The transverse-field Ising model on a polyhedron of 14 triangles and 1 hexagon, at Γ = 1.5

With Pauli matrices on 11 sites, H = C − Γ Σ Xᵢ and C = Σ J ZᵢZⱼ over 24 bonds:
J = 2 on 1–3, 2–4, 4–6, 7–11, 8–10
J = 1 on 1–2, 2–7, 3–5, 5–6, 5–9, 6–7, 9–11
J = −1 on 1–4, 2–3, 3–4, 4–5, 4–7, 5–8, 6–8, 7–8, 8–9, 8–11, 9–10, 10–11
Bound the lowest energy E₀.

Bounds are rounded outwards (lower ones down, upper ones up), and the values g(b) are rounded down before they are summed. Errors come from the printed bounds.

C is least, −19, in 4 configurations, such as {1,4,5,7,8} down, which frustrates 3–4, 6–8, 8–9, 8–11, 9–11. So −19 − 11×1.5 = −35.5 ≤ E₀ ≤ −19. Give each site half of its bonds' energy, of size at most ½Σ|J|. Xᵢ anticommutes with that, so E₀ ≥ −3×√(1.5² + 2²) − 5×√(1.5² + 2.5²) − √(1.5² + 3²) − √(1.5² + 3.5²) − √(1.5² + 4²) ≥ −33.512. That ignores frustration. Sharing out only 0.5C, and bounding the rest by C's minimum, E₀ ≥ −0.5×19 − 3×√(1.5² + 1²) − 5×√(1.5² + 1.25²) − √(1.5² + 1.5²) − √(1.5² + 1.75²) − √(1.5² + 2²) ≥ −31.598.

No off-diagonal element is positive, so E₀ ≥ min Hψ/ψ over configurations, for any ψ > 0 (Barta). Take ψ = r^(C/2) with r = 0.785. If flipping site i raises C by 2bᵢ, then Hψ/ψ = Σ g(bᵢ) with g(b) = −b/2 − 1.5×0.785ᵇ, which is at least −4.217 at b = 8, −3.776 at 7, −3.352 at 6, −2.948 at 5, −2.57 at 4, −2.226 at 3, −1.925 at 2, −1.678 at 1, −1.5 at 0, −1.411 at −1, −1.435 at −2, −1.601 at −3, −1.951 at −4, −2.533 at −5, −3.411 at −6, −4.666 at −7, −6.403 at −8. The worst configuration at 9 of the 21 values of C:
C | configurations | down spins of the worst | Hψ/ψ
−19 | 4 | {1,4,5,7,8} | 2g(6) + 2g(5) + 2g(4) + 2g(3) + 2g(1) + g(0) ≥ −27.048
−17 | 8 | {1,4,5,7} | g(6) + 2g(5) + 2g(4) + 3g(3) + g(2) + g(0) + g(−1) ≥ −25.902
−15 | 8 | {1,4,5,7,8,9,10} | 2g(6) + g(5) + g(4) + 3g(3) + g(2) + g(1) + g(−1) + g(−2) ≥ −25.349
−5 | 194 | {1,3,4,5,7,8,10} | g(8) + g(6) + 3g(3) + g(0) + g(−1) + g(−2) + 2g(−3) + g(−4) ≥ −23.746
−3 | 248 | {2,3,6,8,10} | g(6) + 2g(5) + g(4) + g(3) + g(1) + g(0) + 2g(−4) + 2g(−5) ≥ −26.19
1 | 262 | {1,4,5,8,10} | g(5) + 2g(4) + 2g(3) + g(1) + g(−2) + g(−4) + 2g(−5) + g(−6) ≥ −26.081
9 | 92 | {1,3,5,7,9} | g(5) + g(2) + g(1) + g(−1) + 3g(−2) + 2g(−3) + g(−5) + g(−8) ≥ −24.405
11 | 50 | {1,4,8,10} | g(4) + g(3) + g(2) + g(1) + g(−1) + 2g(−4) + 2g(−5) + g(−6) + g(−7) ≥ −26.855
21 | 4 | {2,4,8,10} | 2g(−1) + g(−2) + 4g(−4) + 3g(−5) + g(−7) ≥ −24.326
The other 12 values of C give at least −26.149, so Barta's bound is E₀ ≥ −27.048.

The eigenvector certifies −24.21930 ≤ E₀ ≤ −24.21929. It has mean X ≈ 0.54, and weight ≈ 0.42 on the 4 minima of C. Optimized Barta and Rayleigh bounds, with sizes counted after symmetry, and errors from that upper end relative to the 5.21929 that it gains below −19:
  log ψ ∝ C (1 parameter): −27.022 (54%) and −23.424 (15%)
  a weight per bond (24 parameters, 0.2 s): −25.274 (20%) and −23.877 (6.6%)
  + ZᵢZⱼ at distance 2 (46 parameters, 0.7 s): −24.691 (9.0%) and −24.128 (1.7%)
  + all ZᵢZⱼ (55 parameters, 0.1 s): −24.632 (7.9%) and −24.141 (1.5%)
  + any function of each bᵢ (88 parameters, 3 s): −24.365 (2.8%) and −24.199 (0.39%)
Minimizing ⟨H⟩ subject only to ⟨O†O⟩ ≥ 0 needs no enumeration. It gives −24.828 (12%; 176 moments) with O spanned by 1 and single Paulis and −24.828 (12%; 561 moments, 0.1 s) with bond ZZ too.

The two simple lower bounds at other fields, each retuned, with wC shared out among the sites and the rest bounded by C's minimum:
Γ | w | anticommutation ≥ | r | Barta ≥ | E₀ ≤
0.25 | 0.1 | −21.13 | 0.591 | −19.77 | −19.35
1 | 0.3 | −27.41 | 0.735 | −23.60 | −21.66
3 | 0.95 | −44.20 | 0.8637 | −39.77 | −36.41
10 | 1 | −113.94 | 0.9523 | −112.37 | −110.96